The best order of 6 unequal ions in a linear harmonic trap

6 classical particles move on the x axis: 3 of kind A (charge q = 1, trap energy 0.5x² + 0.1x), 2 of kind B (charge q = 3, trap energy 1.5x² − 0.3x) and 1 of kind C (charge q = 3, trap energy 1.5x² − 0.6x). A pair at distance r adds qq′/r. Find the order in the ground state, and enclose its energy E₀.

Bounds, including the cost of other orders, are rounded outwards (lower ones down, upper ones up), and the closest rival's energy down and its slack up. Percentages come from the printed bounds.

In a fixed order each pair energy is convex in x′ − x, so it lies above its tangent at trial positions, a constant force qq′/r². The particles then decouple. With G the net force on one from the others and the linear term, minimizing kx²/2 − Gx, where k = q, gives E ≥ E_trial − Σ (kx − G)²/(2k) for that whole order. Take AAABBC at −3, −2.2, −1.5, −0.5, 0.8, 2.2. For each later particle, a row gives the distance, the pair energy and the force on that particle.
A₁ | 0.8, 1.25, 1.563 | 1.5, 0.667, 0.444 | 2.5, 1.2, 0.48 | 3.8, 0.789, 0.208 | 5.2, 0.577, 0.111
A₂ | 0.7, 1.429, 2.041 | 1.7, 1.765, 1.038 | 3, 1, 0.333 | 4.4, 0.682, 0.155
A₃ | 1, 3, 3 | 2.3, 1.304, 0.567 | 3.7, 0.811, 0.219
B₄ | 1.3, 6.923, 5.325 | 2.7, 3.333, 1.235
B₅ | 1.4, 6.429, 4.592
particle | G | kx | slack
A₁ | −2.906 | −3 | 0.00442
A₂ | −2.104 | −2.2 | 0.00461
A₃ | −1.401 | −1.5 | 0.00490
B₄ | −1.742 | −1.5 | 0.00976
B₅ | 2.141 | 2.4 | 0.0112
C₆ | 6.912 | 6.6 | 0.0162
The rows' pair energies sum to 4.483 + 4.876 + 5.115 + 10.256 + 6.429, and the trap adds 14.560. The minimum for AAABBC is therefore in [45.667, 45.719].

trial for AAABBC | lower | upper | gap/E₀
equal spacing 1 from −3.2, matched to the equilibrium | 30 | 49 | 42%
equilibrium rounded to 0.1 | 45.667 | 45.719 | 0.11%
equilibrium rounded to 0.01 | 45.699 | 45.710 | 0.024%
equilibrium rounded to 0.001 | 45.709081 | 45.709111 | 6.6×10⁻⁵%

The closest rival, AABABC, taken at −2.91, −2.09, −1.04, −0.12, 0.81, 2.24, has the unbalanced forces 0.007, −0.018, −0.012, −0.057, 0.141, −0.07, so it can't go below its energy less its slack, 46.094 − 0.006 = 46.088. Certifying all 60 orders at their equilibria, in interval arithmetic, took 0.08 s. The table has the lowest 14 and the highest two.
rank | order | spacings | E, at least
1 | AAABBC | 0.79, 0.69, 0.98, 1.30, 1.43 | 45.709107
2 | AABABC | 0.82, 1.05, 0.92, 0.94, 1.42 | 46.094
3 | AAABCB | 0.79, 0.69, 0.98, 1.31, 1.40 | 46.133
4 | AABBCA | 0.82, 1.07, 1.31, 1.35, 1.17 | 46.207
5 | AABBAC | 0.82, 1.06, 1.29, 0.94, 1.04 | 46.247
6 | AABACB | 0.82, 1.05, 0.92, 0.94, 1.39 | 46.515
7 | AAACBB | 0.79, 0.69, 0.98, 1.28, 1.41 | 46.521
8 | AABCBA | 0.82, 1.07, 1.31, 1.32, 1.18 | 46.607
9 | ABAABC | 1.22, 0.91, 0.60, 0.91, 1.41 | 46.78
10 | ABABCA | 1.23, 0.95, 0.94, 1.34, 1.17 | 46.78
11 | AABCAB | 0.82, 1.06, 1.30, 0.93, 1.02 | 46.83
12 | ABABAC | 1.23, 0.94, 0.93, 0.94, 1.03 | 46.83
13 | AACBBA | 0.83, 1.07, 1.29, 1.33, 1.18 | 46.99
14 | ABBACA | 1.25, 1.33, 0.92, 0.97, 1.16 | 47.05
59 | CBBAAA | 1.38, 1.26, 0.92, 0.66, 0.77 | 49.65
60 | CBAAAB | 1.35, 0.85, 0.57, 0.59, 0.97 | 49.91
The first equilibrium's energy is at most 45.709108. So 45.709107 ≤ E₀ ≤ 45.709108, and the ground state is AAABBC. Any other order costs at least 0.38 more, about 0.83% of E₀.